Energy bounds for the spin-3/2 Heisenberg chain with nickel-mean bonds

An infinite chain has spins Sₙ of length 3/2 (ħ = 1). A bond of type A adds Sₙ·Sₙ₊₁ to H, and one of type B adds −0.5 Sₙ·Sₙ₊₁. The letters are those of the infinite word that A → ABBB, B → A generates. Bound the ground-state energy per site, e.

Bounds are rounded outwards (lower ones down, upper ones up). Gaps come from the printed bounds.

The word begins ABBBAAAABBBABBBABBBABBBA. The letter counts transform by [[1, 1], [3, 0]], with leading eigenvalue (1 + √13)/2, so A and B have frequencies (−1 + √13)/6 and (7 − √13)/6. Counting longer words in the substituted ones gives theirs likewise. Share each term equally among the windows of three spins that hold it. H is the sum of the windows' operators, so e is at least the mean of their lowest levels.

bonds | frequency | operator | lowest level
AA | (−5 + 2√13)/9 | 0.5 S₁·S₂ + 0.5 S₂·S₃ | −3
AB | (7 − √13)/18 | 0.5 S₁·S₂ − 0.25 S₂·S₃ | −2.20532
BA | (7 − √13)/18 | −0.25 S₁·S₂ + 0.5 S₂·S₃ | −2.20532
BB | (7 − √13)/9 | −0.25 S₁·S₂ − 0.25 S₂·S₃ | −1.125

So e ≥ −1.9932.

On four spins equal shares give −1.9788. Shares may depend on the word, if they still add up along the chain. These optimized and rounded ones do better:

bonds | frequency | operator | lowest level
AAA | (−10 + 4√13)/27 | 0.25 S₁·S₂ + 0.5 S₂·S₃ + 0.25 S₃·S₄ | −3
AAB | (−5 + 2√13)/27 | 0.25 S₁·S₂ + 0.75 S₂·S₃ − 0.5 S₃·S₄ | −4.0603
ABB | (7 − √13)/18 | 0 | 0
BAA | (−5 + 2√13)/27 | −0.5 S₁·S₂ + 0.75 S₂·S₃ + 0.25 S₃·S₄ | −4.0603
BAB | (31 − 7√13)/54 | −0.5 S₁·S₂ + S₂·S₃ − 0.5 S₃·S₄ | −5.4312
BBA | (7 − √13)/18 | 0 | 0
BBB | (7 − √13)/18 | −0.5 S₂·S₃ | −1.125

So e ≥ −1.9480.

From above, cut the chain into blocks in symmetrized ground states, so that cut bonds average to zero. For example, open blocks have ground energies −3.750 for A, −1.125 for B, −9.181 for AAA, −6.980 for AAB, −5.498 for ABB, −5.431 for BAB and −3.375 for BBB. Optimized cuts give e ≤ −1.261 for blocks of up to 2 spins, −1.538 for 4, −1.708 for 6 and −1.755 for 8. With up to six, the main blocks are BBABB (43% of the spins), BAAAA (18%) and AAAAB (18%). After 8 substitutions A and B become blocks of 1159 and 508 spins that tile the chain with the frequencies of A and B. On them, matrix-product states of bond dimension 16 have energies of at most −2195.17 and −953.41, so the mean energy over the mean length gives e ≤ −1.887.

In the optimized lower bounds below, each window may pass to the next any operator on their common spins, which can beat the shares printed above. A gap is the distance to −1.887, as a fraction of |e| ≈ 1.887.

spins | words | equal shares | gap | optimized | gap | time
3 | 4 | −1.9932 | 5.6% | −1.9932 | 5.6% | 0.3 s
4 | 7 | −1.9788 | 4.9% | −1.946 | 3.1% | 1 s
5 | 9 | −1.949 | 3.3% | −1.915 | 1.5% | 5 s

Hence −1.915 ≤ e ≤ −1.887. The lower bound comes from the optimized windows of five spins in this table, by a separate certificate that is not printed.